Pairing of 18 active protons in orbits of a spherical Nilsson potential: quasi-spin bounds

Above a frozen core, the model keeps five levels (0g9/2, 0g7/2, 1d5/2, 0h11/2, 1d3/2) at ε = 0, 4.3, 4.9, 6.3, 7.3 MeV, with room for Ω = 5, 4, 3, 6, 2 time-reversed pairs. All 18 protons are paired (seniority 0). With p_j pairs in level j, and S₊ = Σ S_j₊ creating a pair in any state,
H = 8.6 p₂ + 9.8 p₃ + 12.6 p₄ + 14.6 p₅ − G S₊S₋, G = 2 MeV.
Bound the lowest energy E in this sector.

Bounds are rounded outwards (lower ones down, upper ones up), and the terms that go into them to the safe side. Gaps come from the printed numbers, unless stated otherwise.

The levels are quasi-spins 5/2, 2, 3/2, 3, 1, with S_j₊S_j₋ = p_j(Ω_j − p_j + 1). The Fermi sea p = (5, 4, 0, 0, 0) gives E ≤ 34.4 − 2·(5·1 + 4·1) = 16.4. The total quasi-spin is ≤ 10, so its Casimir gives S₊S₋ ≤ 9·12 = 108 and E ≥ 34.4 − 2·108 = −181.6. The state φ that attains 108 fills each level to 9/20, and has energy (9/20)·168.6 − 216 ≤ −140.1.

Cauchy–Schwarz. With weights w = 0.26, 0.21, 0.15, 0.26, 0.12 of sum 1, S₊S₋ ≤ Σ S_j₊S_j₋/w_j, so H ≥ Σ f_j(p_j) with convex f_j:
f₁ = −(2/0.26) p(6 − p), increments −38.5, −23.1, −7.7, 7.7, 23.1
f₂ = 8.6 p − (2/0.21) p(5 − p), increments −29.5, −10.4, 8.6, 27.6
f₃ = 9.8 p − (2/0.15) p(4 − p), increments −30.2, −3.5, 23.1
f₄ = 12.6 p − (2/0.26) p(7 − p), increments −33.6, −18.2, −2.8, 12.6, 28.0, 43.4
f₅ = 14.6 p − (2/0.12) p(3 − p), increments −18.7, 14.6
The 9 smallest increments end at −7.7 (next: −3.5) and give p = (3, 2, 1, 2, 1), so E ≥ −69.24 − 39.95 − 30.2 − 51.73 − 18.74 ≥ −209.9.

Pair vibrations (RPA). Close the lowest level, with five pairs and energy 0. Let b = S_j₋/√Ω_j above and S_j₊/√Ω_j below. Then b†b is at most the number of excitations and [b, b†] ≤ 1, so Bogoliubov's sum of squares for true bosons, if stable, still bounds H from below. Give the bosons the coupling 0.24, and bound the other 1.76 of G by the Casimir. The modes solve
5/z + 4/(8.6 − z) + 3/(9.8 − z) + 6/(12.6 − z) + 2/(14.6 − z) = 1/0.24.
At z = 5.82 the left side is at most 0.860 + 1.439 + 0.754 + 0.885 + 0.228 < 1/0.24, so this chemical potential is stable, and the root below that is ≤ 2.05. Its shift from the closed level gives the zero-point energy, and the four extra pairs count at the chemical potential, so E ≥ 0 + 4·5.82 − (2.05 − 0) − 1.76·108 ≥ −168.9.

Barta. No off-diagonal element of H is positive, so E is at least the least local energy Hψ/ψ of any ψ > 0. With the amplitude Π x_j^p_j on each placement of the 9 pairs, Hψ/ψ = Σ 2ε_j p_j − G[9 + (Σ p_j/x_j)(Σ (Ω_j − p_j) x_j)]. For x = 1, 0.802, 0.776, 0.729, 0.697, the five lowest of the 281 fillings p and the highest are
(5, 1, 3, 0, 0): 38 − 2·(9 + 10.1129·8.174) ≥ −145.33
(5, 2, 2, 0, 0): 36.8 − 2·(9 + 10.0711·8.148) ≥ −145.32
(5, 4, 0, 0, 0): 34.4 − 2·(9 + 9.9876·8.096) ≥ −145.32
(5, 3, 1, 0, 0): 35.6 − 2·(9 + 10.0294·8.122) ≥ −145.32
(0, 0, 3, 6, 0): 105 − 2·(9 + 12.096433·9.602) ≥ −145.30
(4, 0, 0, 3, 2): 67 − 2·(9 + 10.9847·8.723) ≥ −142.64
So E ≥ −145.33.

Two-level pieces. Write H as a sum of four pieces, each with one step of the spectrum and a share of G, so that E is at least the sum of their minima. With q pairs above level k, a piece is tridiagonal in q, for two quasi-spins that Perron–Frobenius makes maximal.
k | piece | quasi-spins | q | lowest ≥
1 | 8.6 q − 1.2 S₊S₋ | 5/2, 15/2 | 4 to 9 | −74.60
2 | 1.2 q − 0.2 S₊S₋ | 9/2, 11/2 | 0 to 9 | −16.13
3 | 2.8 q − 0.44 S₊S₋ | 6, 4 | 0 to 8 | −38.55
4 | 2 q − 0.16 S₊S₋ | 9, 1 | 0 to 2 | −16.01
Piece 1 has diagonal (−29.2, −32.6, −31.2, −25, −14, 1.8) and off-diagonal −1.2·(√275, √480, √567, √512, √315). Shifted by 74.60, its pivots are 45.4, 33.3, 22.6, 13.5, 6.06, 1.6 > 0.
Piece 4 has diagonal (−14.4, −12.4, −9.76) and off-diagonal −0.16·(√180, √176). Shifted by 16.01, its pivots are 1.61, 0.748, 0.23 > 0.
Summing all four, E ≥ −145.29.

The projected BCS state (S₁₊ + 0.8 S₂₊ + 0.78 S₃₊ + 0.73 S₄₊ + 0.69 S₅₊)⁹|0⟩/9! has a squared norm of about 4311, the t⁹ coefficient of (1 + t)⁵ (1 + 0.64 t)⁴ (1 + 0.6084 t)³ (1 + 0.5329 t)⁶ (1 + 0.4761 t)². It has ⟨p⟩ ≈ 2.81, 1.78, 1.29, 2.38, 0.739 and, from unrounded values, Σ 2ε_j⟨p_j⟩ ≤ 68.7829 and ⟨S₊S₋⟩ ≥ 106.22835, so E ≤ 68.7829 − 2·106.22835 ≤ −143.673. Barta's least and greatest local energies Hψ/ψ for a converged ψ > 0 (281 components, 20 ms) give −143.677 ≤ E ≤ −143.676, with ⟨p⟩ ≈ 2.80, 1.79, 1.29, 2.37, 0.742. That upper bound is a gain of 160.076 MeV on the sea, of which this projected state misses 0.0019%.

The column G = 2 gives the gap from each lower bound above to −143.676, as a share of that gain. The other two use their own gains, and retuned, unrounded bounds.
method | G = 0.5 | G = 2 | G = 8 | time
Casimir | 130% | 24% | 5.4% | <1 ms
Cauchy–Schwarz | 65% | 41% | 35% | 30 ms
bosons | 71% | 16% | 3.7% | 90 ms
Barta | 17% | 1.0% | 0.054% | 30 ms
two-level pieces | 20% | 1.0% | 0.054% | 50 ms